# A lower bound on the energy of every unrestricted Hartree–Fock determinant with a given spin projection: 5 electrons in 5 orbitals of KSi at 4.05 Å

KSi, with its nuclei 4.05 Å apart along z. We keep 5 electrons in 5 localized ROHF/def2-TZVP orbitals of the quartet, and freeze the other 28. Filled in the mean field: 1 = s(Si). Half filled: 2 = σ(K–Si), 3 = px(Si), 4 = py(Si). Empty: 5 = σ*(K–Si).

H = Σ h_pq E_pq + ½ Σ (pq|rs) (E_pq E_rs − δ_qr E_ps), where E_pq = a†_p↑ a_q↑ + a†_p↓ a_q↓. It is defined by these rounded integrals, in units of 10 millihartree, with h_pq = h_qp and (pq|rs) = (qp|rs) = (rs|pq). Any others are zero.
h11 = −171, h22 = −124, h33 = −132, h44 = −132, h55 = −89, h12 = 3, h15 = 13, h25 = 23
(11|11) = 39, (11|22) = 30, (11|33) = 34, (11|44) = 34, (11|55) = 22, (22|22) = 28, (22|33) = 26, (22|44) = 26, (22|55) = 21, (33|33) = 32, (33|44) = 29, (33|55) = 20, (44|44) = 32, (44|55) = 20, (55|55) = 20
(12|12) = 6, (13|13) = 7, (14|14) = 7, (15|15) = 3, (23|23) = 2, (24|24) = 2, (25|25) = 4, (34|34) = 2, (35|35) = 1, (45|45) = 1
(11|12) = −1, (11|15) = −4, (11|25) = −8, (22|15) = −2, (22|25) = −5, (33|12) = −1, (33|15) = −3, (33|25) = −6, (44|12) = −1, (44|15) = −3, (44|25) = −6, (55|12) = 2, (55|15) = −2, (55|25) = −1
(12|15) = −3, (12|25) = 2, (15|25) = 1, (23|35) = −1, (24|45) = −1

Proved bounds are rounded outwards, and the gaps between them come from the printed numbers. Means, estimates and other approximate numbers below are rounded one at a time, so a list of them can miss its exact total in the last digit, and one that shows as zero may just be small.

Let E be the lowest energy of any single determinant with four up and one down electron, whose orbitals are real combinations of these and may differ between the spins. A self-consistent field calculation finds only a stationary point. The aim is to prove how far below it the global minimum can be.

## The energy as a quadratic polynomial

A determinant is described by a density matrix γ for each spin, which is symmetric, has γ² = γ, and has the number of electrons as its trace. The mean-field determinant |2↑↑↑0⟩ has the energy −440. If δ↑ and δ↓ are the changes in γ from it, and δ is their sum, the energy changes by exactly
Σ_σ tr F_σ δ_σ + ½ Σ (pq|rs) δ_pq δ_rs − ½ Σ_σ Σ (pr|qs) δ_σpq δ_σrs.
Its Fock matrix F_σpq = h_pq + Σ (pq|rs)(γ↑ + γ↓)_rs − Σ (pr|qs) γ_σrs is
for spin up: F11 = −54, F22 = −22, F33 = −20, F44 = −20, F55 = 7, F15 = −1
for spin down: F11 = −34, F22 = 10, F33 = 16, F44 = 16, F55 = 13, F15 = 1, F25 = −7
The exchange term makes this polynomial non-convex. But we may add Σ_σ tr Λ_σ (γ_σ² − γ_σ) for any symmetric matrices Λ, as that is zero for every determinant. It adds tr Λ δ² to the quadratic part. If that makes it positive definite, completing the square gives a lower bound. We settle for the first such bound that comes within 2 millihartree of our upper bound, if one does.

## The natural multipliers

To cancel the linear terms among the filled orbitals and among the empty ones, take Λ = γ (μ − F) γ + (1 − γ)(F − μ)(1 − γ), where μ is free because the trace of δ_σ is zero. That leaves only the elements of F between filled and empty orbitals, which vanish at a stationary point. Choose μ to make the quadratic part as positive as possible:
for spin up, μ = −4: Λ11 = 50, Λ22 = 18, Λ33 = 16, Λ44 = 16, Λ55 = 11
for spin down, μ = −19: Λ11 = 15, Λ22 = 29, Λ33 = 35, Λ44 = 35, Λ55 = 32, Λ25 = −7

Two kinds of change are most likely to make the quadratic part negative, because they move the two spins oppositely and so cost no Coulomb energy. Let Δ = F_aa − F_ii, averaged over the spins that move. Rotating a filled orbital i towards an empty one a, with δ↑_ia = −δ↓_ia = x, gives 2x² (Δ − (ii|aa) − (ia|ia)). Moving occupation, with δ↑_aa = −δ↑_ii = −δ↓_aa = δ↓_ii = x, gives 2x² (Δ − ½ (ii|ii) − ½ (aa|aa) + (ia|ia)). When only one spin can move, either kind gives x² (Δ − (ii|aa) + (ia|ia)).

| i → a | Δ | bracket for rotating | bracket for moving occupation |
| --- | --- | --- | --- |
| 1 → 2, down only | 44 | 20 | 20 |
| 1 → 3, down only | 50 | 23 | 23 |
| 1 → 4, down only | 50 | 23 | 23 |
| 1 → 5 | 54 | 29 | 27.5 |
| 2 → 5, up only | 29 | 12 | 12 |
| 3 → 5, up only | 27 | 8 | 8 |
| 4 → 5, up only | 27 | 8 | 8 |

An exact Cholesky factorization shows that the quadratic part is positive definite on traceless δ↑ and δ↓. Its lowest eigenvalue, for tr δ↑² + tr δ↓² = 1, is about 1.5. Completing the square on the linear terms that remain puts the polynomial's minimum at most 0.1 below −440, so E ≥ −440.10.

Going downhill numerically from 40 random starts gets only about 0.073 below the mean field, so we keep the mean-field determinant.

## What correlation adds

Let E′ be the lowest energy of any state of 5 electrons.

H is small enough to diagonalize numerically, so we use the ground state and its energy to choose a short trial state, allowing up to six configurations and 20 determinants in all. For an upper bound, mix these configurations, where |2↑↑↑0⟩ means a†_1↑ a†_1↓ a†_2↑ a†_3↑ a†_4↑ acting on the vacuum, and so on:
φ1 = |2↑↑↑0⟩
φ2 = |↑↑↑↑↓⟩ − 2|↑↓↑↑↑⟩ + |↓↑↑↑↑⟩
φ3 = |0↑↑↑2⟩
φ4 = |02↑↑↑⟩
φ5 = |20↑↑↑⟩
The determinant |2↑↑↑0⟩ has the energy −2·171 − 124 − 132 − 132 + 39 + 2·30 + 2·34 + 2·34 + 26 + 26 + 29 − 6 − 7 − 7 − 2 − 2 − 2 = −440. By the Slater–Condon rules, the lower triangle of ⟨φi|H + 440|φj⟩ is
φ1: 0
φ2: −6, 236
φ3: 3, 6, 85
φ4: 3, −6, −5, 70
φ5: 0, −6, 3, 6, 12
Take ψ′ = 100 φ1 + 3 φ2 − 4 φ3 − 5 φ4 + 5 φ5. Then ⟨ψ′|H + 440|ψ′⟩ = −4230 and ⟨ψ′|ψ′⟩ = 10120, so E′ ≤ −440 − 4230/10120 ≤ −440.41.

So no such determinant comes within 0.31 of the true energy.

## Result

So −440.10 ≤ E ≤ −440.00 is proved for this Hamiltonian. No such determinant is more than 0.10 below the mean-field one.

# The same method for one N=S bond and one lone pair of the cation CN=[SH+]

The cation CH₄NS⁺ (SMILES CN=[SH+]). Bond lengths in Å: N–S 1.53. We keep 6 electrons in 5 localized RHF/cc-pVDZ orbitals, and freeze the other 26. Filled in the mean field: 1 = σ(N–S), 2 = sp(N), 3 = π(N–S). Empty: 4 = π*(N–S), 5 = σ*(N–S).

H = Σ h_pq E_pq + ½ Σ (pq|rs) (E_pq E_rs − δ_qr E_ps), where E_pq = a†_p↑ a_q↑ + a†_p↓ a_q↓. It is defined by these rounded integrals, in units of 10 millihartree, with h_pq = h_qp and (pq|rs) = (qp|rs) = (rs|pq). Any others are zero.
h11 = −401, h22 = −340, h33 = −285, h44 = −289, h55 = −265, h12 = −20, h15 = −39, h25 = −6, h34 = −42
(11|11) = 77, (11|22) = 54, (11|33) = 49, (11|44) = 52, (11|55) = 60, (22|22) = 76, (22|33) = 39, (22|44) = 53, (22|55) = 47, (33|33) = 44, (33|44) = 42, (33|55) = 44, (44|44) = 52, (44|55) = 46, (55|55) = 53
(12|12) = 4, (13|13) = 5, (14|14) = 3, (15|15) = 14, (23|23) = 2, (24|24) = 5, (25|25) = 3, (34|34) = 12, (35|35) = 3, (45|45) = 3
(11|12) = 1, (11|15) = 10, (11|25) = 3, (11|34) = 8, (22|12) = 4, (22|15) = 14, (22|25) = −1, (22|34) = 16, (33|12) = 1, (33|15) = 1, (33|25) = 2, (44|12) = 1, (44|15) = 10, (44|34) = 10, (55|12) = 1, (55|15) = 6, (55|25) = 2, (55|34) = 4
(12|15) = 1, (12|25) = 2, (12|34) = 1, (13|14) = 2, (13|23) = 1, (13|24) = 2, (13|35) = −1, (13|45) = 3, (14|23) = 1, (14|24) = 2, (14|35) = 2, (14|45) = 2, (15|25) = −1, (15|34) = 10, (23|24) = 3, (23|45) = 1, (24|45) = 1, (25|34) = −1

Let E be the lowest energy of any single determinant with three up and three down electrons, whose orbitals are real combinations of these and may differ between the spins.

## The energy as a quadratic polynomial

The mean-field determinant |22200⟩ has the energy −1309.
Its Fock matrix F_σpq = h_pq + Σ (pq|rs)(γ↑ + γ↓)_rs − Σ (pr|qs) γ_σrs is
for both spins: F11 = −127, F22 = −84, F33 = −72, F44 = −15, F55 = 17, F12 = −14, F25 = 2, F34 = 1

## The natural multipliers

Choose μ to make the quadratic part as positive as possible:
for both spins, μ = −45: Λ11 = 82, Λ22 = 39, Λ33 = 27, Λ44 = 30, Λ55 = 62, Λ12 = 14

| i → a | Δ | bracket for rotating | bracket for moving occupation |
| --- | --- | --- | --- |
| 1 → 4 | 112 | 57 | 50.5 |
| 1 → 5 | 144 | 70 | 93 |
| 2 → 4 | 69 | 11 | 10 |
| 2 → 5 | 101 | 51 | 39.5 |
| 3 → 4 | 57 | 3 | 21 |
| 3 → 5 | 89 | 42 | 43.5 |

Here the quadratic part isn't positive. Its lowest eigenvalue, for tr δ↑² + tr δ↓² = 1, is about −2.0. For example, with the nonzero elements
δ↑23 = 1, δ↑24 = 1, δ↓23 = −1, δ↓24 = −1
it is −4. Either there is a lower determinant, or these multipliers are too weak to show that there isn't.

## A lower determinant

Going downhill numerically from 40 random starts, and keeping the lowest result, leads to these orbitals, as unnormalized combinations of orbitals 1 to 5:
for both spins: (1, 0, 0, 0, 0.01), (0, 1, 0, 0, −0.04) and (0, 0, 1, −0.03, 0)
Its occupations are about (2.00, 2.00, 2.00, 0.00, 0.00), and its mean of S² is about 0.00. Evaluating its energy exactly gives E ≤ −1309.20, which is about 0.20 below the mean field.

Its Fock matrix, which the working uses unrounded, has these elements, apart from any that round to zero:
for both spins: F11 = −128, F22 = −85.1, F33 = −72.2, F44 = −15.2, F55 = 16.4, F12 = −13.7, F15 = −1.1, F25 = 3.6, F34 = 1.7

With the same rule for Λ about this determinant, the best choice is μ = −46 for both spins.

The quadratic part's lowest eigenvalue is then about −1.7, which isn't enough.

## Using the limits on the occupations

So far nothing says directly that each occupation lies between 0 and 1. The term (pp|pp) δ↑_pp δ↓_pp can then be negative even for a filled or an empty orbital, by taking one spin's occupation outside that range. But γ↑_pp γ↓_pp and (1 − γ↑_pp)(1 − γ↓_pp) are nonnegative, so we may subtract multiples of them, which cancels part of that term. Tuning for the most positive quadratic part, with a penalty on large multiples, and then rounding, subtract
26 γ↑44 γ↓44

With the same rule for Λ about this determinant, the best choice is μ = −42 for both spins.

The quadratic part's lowest eigenvalue is then about −0.62, which isn't enough.

## Tuning all the multipliers

Large enough multipliers always make the quadratic part positive, but they leave a linear term, and completing the square then costs something. Tuning all the multipliers numerically for the best bound, with a safety margin so that the quadratic part stays positive when they are rounded, gives
for both spins: Λ11 = 86.4, Λ22 = 43.2, Λ33 = 30.8, Λ44 = 26.4, Λ55 = 58.1, Λ12 = 13.8, Λ15 = −0.3, Λ25 = 0.7, Λ34 = 3.9
and, in place of any earlier ones, the nonnegative products to subtract are 34.8(1 − γ↑33)(1 − γ↓33) + 20.5 γ↑44 γ↓44 + 16.2 γ↑55 γ↓55.

An exact Cholesky factorization shows that the quadratic part is positive definite on traceless δ↑ and δ↓. Its lowest eigenvalue, for tr δ↑² + tr δ↓² = 1, is about 0.17. Completing the square on the linear terms that remain puts the polynomial's minimum at most 0.01 below −1309.2, so E ≥ −1309.21.

## What correlation adds

Let E′ be the lowest energy of any state of 6 electrons.

H is small enough to diagonalize numerically, so we use the ground state and its energy to choose a short trial state, allowing up to six configurations and 20 determinants in all. For an upper bound, mix these configurations, where |2↑20↓⟩ means a†_1↑ a†_1↓ a†_2↑ a†_3↑ a†_3↓ a†_5↓ acting on the vacuum, and so on:
φ1 = |22200⟩
φ2 = |22020⟩
φ3 = |↑2↑↓↓⟩ − 2|↑2↓↑↓⟩ + |↑2↓↓↑⟩ + |↓2↑↑↓⟩ − 2|↓2↑↓↑⟩ + |↓2↓↑↑⟩
φ4 = |02202⟩
φ5 = |20220⟩
φ6 = |2↑20↓⟩ − |2↓20↑⟩
The determinant |22200⟩ has the energy −2·401 − 2·340 − 2·285 + 77 + 76 + 44 + 4·54 + 4·49 + 4·39 − 2·4 − 2·5 − 2·2 = −1309. By the Slater–Condon rules, the lower triangle of ⟨φi|H + 1309|φj⟩ is
φ1: 0
φ2: 12, 66
φ3: 60, 42, 1692
φ4: 14, 0, 42, 206
φ5: 5, 2, 0, 0, 64
φ6: 4, 0, −6, −2, 2, 120
Take ψ′ = 100 φ1 − 15 φ2 − 3 φ3 − 6 φ4 − 7 φ5 − 3 φ6. Then ⟨ψ′|H + 1309|ψ′⟩ = −50874 and ⟨ψ′|ψ′⟩ = 10436, so E′ ≤ −1309 − 50874/10436 ≤ −1313.87.

So no such determinant comes within 4.66 of the true energy.

## Result

So −1309.21 ≤ E ≤ −1309.20 is proved for this Hamiltonian. No such determinant is more than 0.01 below the one that was found.

# The same method for 6 electrons in 5 orbitals of formaldehyde oxide

Formaldehyde oxide (CH₂O₂, SMILES C=[O+][O-], with its heavy atoms numbered from the left). Bond lengths in Å: C–O2 1.25; O2–O3 1.29. We keep 6 electrons in 5 localized RHF/6-31G* orbitals, and freeze the other 18. Filled in the mean field: 1 = σ(O2–O3), 2 = π(C–O2), 3 = p(O3). Empty: 4 = π*(C–O2), 5 = σ*(O2–O3).

H = Σ h_pq E_pq + ½ Σ (pq|rs) (E_pq E_rs − δ_qr E_ps), where E_pq = a†_p↑ a_q↑ + a†_p↓ a_q↓. It is defined by these rounded integrals, in units of 5 millihartree, with h_pq = h_qp and (pq|rs) = (qp|rs) = (rs|pq). Any others are zero.
h11 = −827, h22 = −594, h33 = −566, h44 = −452, h55 = −579, h15 = −17, h23 = −53, h24 = 106, h34 = −32
(11|11) = 176, (11|22) = 111, (11|33) = 109, (11|44) = 91, (11|55) = 151, (22|22) = 121, (22|33) = 67, (22|44) = 102, (22|55) = 93, (33|33) = 137, (33|44) = 68, (33|55) = 125, (44|44) = 103, (44|55) = 81, (55|55) = 155
(12|12) = 7, (13|13) = 6, (14|14) = 4, (15|15) = 41, (23|23) = 3, (24|24) = 30, (25|25) = 3, (34|34) = 13, (35|35) = 6, (45|45) = 3
(11|15) = 15, (11|23) = 12, (11|24) = −33, (11|34) = 8, (22|15) = 27, (22|23) = 3, (22|24) = −23, (22|34) = −9, (33|15) = −26, (33|23) = 7, (33|24) = −9, (33|34) = 26, (44|15) = 15, (44|23) = −2, (44|24) = −2, (44|34) = −10, (55|15) = −9, (55|23) = 10, (55|24) = −25, (55|34) = 18
(12|13) = 4, (12|14) = −4, (12|25) = 4, (12|35) = −1, (12|45) = −4, (13|14) = −1, (13|25) = 1, (13|35) = −5, (13|45) = −3, (14|25) = −3, (14|35) = −1, (14|45) = 2, (15|23) = 1, (15|24) = −13, (15|34) = −14, (23|24) = −8, (23|34) = 3, (24|34) = −5, (25|35) = 1, (25|45) = −2, (35|45) = 2

Let E be the lowest energy of any single determinant with three up and three down electrons, whose orbitals are real combinations of these and may differ between the spins.

## The energy as a quadratic polynomial

The mean-field determinant |22200⟩ has the energy −2424.
Its Fock matrix F_σpq = h_pq + Σ (pq|rs)(γ↑ + γ↓)_rs − Σ (pr|qs) γ_σrs is
for both spins: F11 = −224, F22 = −127, F33 = −86, F44 = 23, F55 = 109, F15 = 1, F23 = −23, F34 = 1

## The natural multipliers

Choose μ to make the quadratic part as positive as possible:
for both spins, μ = −15: Λ11 = 209, Λ22 = 112, Λ33 = 71, Λ44 = 38, Λ55 = 124, Λ23 = 23

| i → a | Δ | bracket for rotating | bracket for moving occupation |
| --- | --- | --- | --- |
| 1 → 4 | 247 | 152 | 111.5 |
| 1 → 5 | 333 | 141 | 208.5 |
| 2 → 4 | 150 | 18 | 68 |
| 2 → 5 | 236 | 140 | 101 |
| 3 → 4 | 109 | 28 | 2 |
| 3 → 5 | 195 | 64 | 55 |

Here the quadratic part isn't positive. Its lowest eigenvalue, for tr δ↑² + tr δ↓² = 1, is about −15. For example, with the nonzero elements
δ↑33 = 1, δ↑44 = −1, δ↑24 = −1, δ↑34 = 1, δ↓33 = −1, δ↓44 = 1, δ↓24 = 1, δ↓34 = −1
it is −148. Either there is a lower determinant, or these multipliers are too weak to show that there isn't.

## A lower determinant

Going downhill numerically from 40 random starts, and keeping the lowest result, leads to these orbitals, as unnormalized combinations of orbitals 1 to 5:
for spin up: (1, 0, 0, 0, −0.01), (0, 1, 0, −0.2, 0) and (0, 0, 1, 0.15, 0)
for spin down: (1, 0, 0, 0, −0.02), (0, 1, 0, 0.2, 0) and (0, 0, 1, −0.23, 0)
Its occupations are about (2.00, 1.93, 1.93, 0.14, 0.00), and its mean of S² is about 0.26. Evaluating its energy exactly gives E ≤ −2424.61, which is about 0.61 below the mean field.

Its Fock matrix, which the working uses unrounded, has these elements, apart from any that round to zero:
for spin up: F11 = −227.7, F22 = −129.3, F33 = −96.1, F44 = 23.5, F55 = 103.3, F15 = 3.8, F23 = −27.7, F24 = 27.6, F34 = −13.8
for spin down: F11 = −225.2, F22 = −118.7, F33 = −77, F44 = 15.7, F55 = 106, F15 = 6.7, F23 = −24.2, F24 = −23.5, F34 = 18.3

With the same rule for Λ about this determinant, the best choice is μ = −18 for spin up and μ = −1 for spin down.

The quadratic part's lowest eigenvalue is then about −10, which isn't enough.

## Using the limits on the occupations

Tuning for the most positive quadratic part, with a penalty on large multiples, and then rounding, subtract
88(1 − γ↑33)(1 − γ↓33) + 22 γ↑44 γ↓44

With the same rule for Λ about this determinant, the best choice is μ = −38 for spin up and μ = −17 for spin down.

The quadratic part's lowest eigenvalue is then about −2.8, which isn't enough.

## Tuning all the multipliers

Tuning all the multipliers numerically for the best bound, with a safety margin so that the quadratic part stays positive when they are rounded, gives
for spin up: Λ11 = 200, Λ22 = 104, Λ33 = 58.4, Λ44 = 57.6, Λ55 = 128.2, Λ15 = −0.5, Λ23 = 19.9, Λ24 = 11.9, Λ34 = 2.1
for spin down: Λ11 = 204.3, Λ22 = 110.2, Λ33 = 64.3, Λ44 = 52.5, Λ55 = 124.8, Λ15 = −1.7, Λ23 = 18.4, Λ24 = 13.7, Λ34 = −1.1
and, in place of any earlier ones, the nonnegative products to subtract are 54.3(1 − γ↑11)(1 − γ↓11) + 90.1(1 − γ↑33)(1 − γ↓33).

An exact Cholesky factorization shows that the quadratic part is positive definite on traceless δ↑ and δ↓. Its lowest eigenvalue, for tr δ↑² + tr δ↓² = 1, is about 0.32. Completing the square on the linear terms that remain puts the polynomial's minimum at most 1.52 below −2424.61, so E ≥ −2426.13.

That leaves room for a lower determinant, so we try 260 more random starts, but they do no better than the first 40.

## What correlation adds

Let E′ be the lowest energy of any state of 6 electrons.

H is small enough to diagonalize numerically, so we use the ground state and its energy to choose a short trial state, allowing up to six configurations and 20 determinants in all. For an upper bound, mix these configurations, where |2↑↓20⟩ means a†_1↑ a†_1↓ a†_2↑ a†_3↓ a†_4↑ a†_4↓ acting on the vacuum, and so on:
φ1 = |22200⟩
φ2 = |20220⟩
φ3 = |02202⟩
φ4 = |↑2↑↓↓⟩ − |↑2↓↑↓⟩ − |↓2↑↓↑⟩ + |↓2↓↑↑⟩
φ5 = |2↑↓20⟩ − |2↓↑20⟩
φ6 = |22020⟩
The determinant |22200⟩ has the energy −2·827 − 2·594 − 2·566 + 176 + 121 + 137 + 4·111 + 4·109 + 4·67 − 2·7 − 2·6 − 2·3 = −2424. By the Slater–Condon rules, the lower triangle of ⟨φi|H + 2424|φj⟩ is
φ1: 0
φ2: 30, 176
φ3: 41, 0, 475
φ4: −54, 0, −50, 1222
φ5: 10, −50, 0, 44, 270
φ6: 13, 3, 0, −50, −58, 212
Take ψ′ = 50 φ1 − 9 φ2 − 4 φ3 + 2 φ4 − 4 φ5 − 3 φ6. Then ⟨ψ′|H + 2424|ψ′⟩ = −33262 and ⟨ψ′|ψ′⟩ = 2654, so E′ ≤ −2424 − 33262/2654 ≤ −2436.53.

So no such determinant comes within 10.4 of the true energy.

## Result

So −2426.13 ≤ E ≤ −2424.61 is proved for this Hamiltonian. No such determinant is more than 1.52 below the one that was found.